Building a superpotential for the Hellmann pseudopotential in four dimensions, one function at a time

In the continuum in four dimensions, H = −½∇² + V(r) in atomic units, with V(r) = −1/r + 0.5e^(−0.5r)/r. Bound the lowest level E with ℓ = 0 and with ℓ = 2 by factorizing H. Errors are relative to the binding energy.

Bounds are rounded outwards (lower ones down, upper ones up). Errors come from the printed numbers, unless stated otherwise.

For ℓ = 0 and any φ(r), let A = d/dr − 3/(2r) + φ. On reduced radial functions H = ½A†A + L, where L = V + ½(φ′ + 3φ/r − φ²), so E ≥ inf L (Barta), as A†A ≥ 0. If the solution of Au = 0 has a finite norm and energy, it gives the upper bound ⟨L⟩. Maximizing inf L is a convex problem. Of 27 candidate terms, each step adds the one that does best and can be rounded and proved in interval arithmetic, with near ties going to the shorter formula. A few of the others, picked by rank, are compared with it, using unrounded and uncertified optima. The tables give each step's bounds, L at a few radii, and the time to round and prove the lower bound. Errors are measured from the middle of the node count's interval.

1. Alone, a constant leaves an error of 7.6%. Using 1/(10 + r) instead would make it 2.6 times as large, and using e^(−0.1r) instead would make it 3.1 times as large. With φ = 0.5, L = −0.25/r − 0.125 + 0.5e^(−0.5r)/r ≥ −0.172, tightest at r ≈ 3.4. Here u = r^(3/2) exp(−0.5r).
2. Adding r/√(25 + r²) removes 94% of the error. That gain would be 97% as large with r e^(−0.1r), 81% with e^(−0.5r) and under 1% with 1/r. With φ = 0.373 + 0.1795r/√(25 + r²), L = −0.4405/r − 0.0695645 + 0.359/√(25 + r²) − 0.0669535r/√(25 + r²) + 0.5e^(−0.5r)/r − 0.016110125r²/(25 + r²) − 0.08975r²/(25 + r²)^(3/2) ≥ −0.16067, tightest at r ≈ 2.3 and 7.2. Here u = r^(3/2) exp(−0.373r − 0.1795√(25 + r²)).
3. Adding e^(−r) removes 83% of the error. That gain would be 99.9% as large with r/(4 + r²), 79% with r e^(−0.5r) and under 1% with 1/r. With φ = 0.376 + 0.17195r/√(25 + r²) − 0.0426e^(−r), L = −0.436/r − 0.070688 + 0.3439/√(25 + r²) − 0.0646532r/√(25 + r²) + 0.5e^(−0.5r)/r − 0.01478340125r²/(25 + r²) − 0.085975r²/(25 + r²)^(3/2) − 0.0639e^(−r)/r + 0.0373176e^(−r) + 0.00732507r e^(−r)/√(25 + r²) − 0.00090738e^(−2r) ≥ −0.16004, tightest at r ≈ 1.9 and 5.1.

A validated node count gives −0.159912301 < E < −0.159912299.
step | lower | error | upper | error | L(0.7) | L(2.2) | L(3.8) | L(6) | L(10) | time
1 | −0.172 | 7.6% | −0.15895 | 0.60% | 0.021 | −0.163 | −0.171 | −0.163 | −0.150 | 4 ms
2 | −0.16067 | 0.47% | −0.159901 | 0.0071% | −0.1343 | −0.16066 | −0.16028 | −0.16059 | −0.16036 | 30 ms
3 | −0.16004 | 0.080% | −0.15991200 | 0.00019% | −0.15818 | −0.16002 | −0.15997 | −0.15998 | −0.15900 | 70 ms

Refitting without one term multiplies the final unrounded error by 570 (a constant), 69 (r/√(25 + r²)) and 6.3 (e^(−r)). At step 2 the dual optimum (uncertified), the lowest-energy distribution that these terms can't rule out, puts probabilities 0.59 and 0.41 at r ≈ 2.26 and 7.19. Its ⟨r⟩ ≈ 4.28 and ⟨V⟩ ≈ −0.275 compare with the true 4.09 and −0.273.

For ℓ = 2, L = V + ½(φ′ + 7φ/r − φ²).

1. Alone, a constant leaves an error of 0.96%. Using 1/(50 + r) instead would make it 7.1 times as large, and using e^(−0.02r) instead would make it 8.5 times as large. With φ = 0.284, L = −0.006/r − 0.040328 + 0.5e^(−0.5r)/r ≥ −0.04074, tightest at r ≈ 13. Here u = r^(7/2) exp(−0.284r).
2. Adding e^(−0.2r) removes 70% of the error. That gain would be 97% as large with r/√(25 + r²). With φ = 0.2837 − 0.04e^(−0.2r), L = −0.00705/r − 0.040242845 − 0.14e^(−0.2r)/r + 0.015348e^(−0.2r) − 0.0008e^(−0.4r) + 0.5e^(−0.5r)/r ≥ −0.04047, tightest at r ≈ 8.7 and 25. Here u = r^(7/2) exp(−0.2837r − 0.2e^(−0.2r)).
3. Adding r e^(−0.04r²) removes 68% of the error. That gain would be 81% as large with r e^(−0.2r). With φ = 0.2831 − 0.037e^(−0.2r) − 0.0027r e^(−0.04r²), φ′ = 0.0074e^(−0.2r) + 0.000108(2r² − 25)e^(−0.04r²) and L ≥ −0.04039, tightest at r ≈ 6.6 and 13.

A validated node count gives −0.040352015 < E < −0.040352014.
step | lower | error | upper | error | L(5) | L(9.3) | L(14) | L(19) | L(30) | time
1 | −0.04074 | 0.96% | −0.040326 | 0.064% | −0.03332 | −0.04046 | −0.04072 | −0.04064 | −0.04053 | 7 ms
2 | −0.04047 | 0.29% | −0.0403495 | 0.0062% | −0.03821 | −0.04046 | −0.04039 | −0.04043 | −0.04045 | 30 ms
3 | −0.04039 | 0.094% | −0.04035124 | 0.0019% | −0.039754 | −0.040348 | −0.040389 | −0.040388 | −0.040353 | 50 ms

At step 3 the dual optimum (uncertified), the lowest-energy distribution that these terms can't rule out, puts probabilities 0.15, 0.52 and 0.33 at r ≈ 6.86, 12.4 and 20.6. Its ⟨r⟩ ≈ 14.3 and ⟨V⟩ ≈ −0.0794 compare with the true 14.3 and −0.0792.

These factorizations alone put the excitation energy between 0.11952 and 0.11969.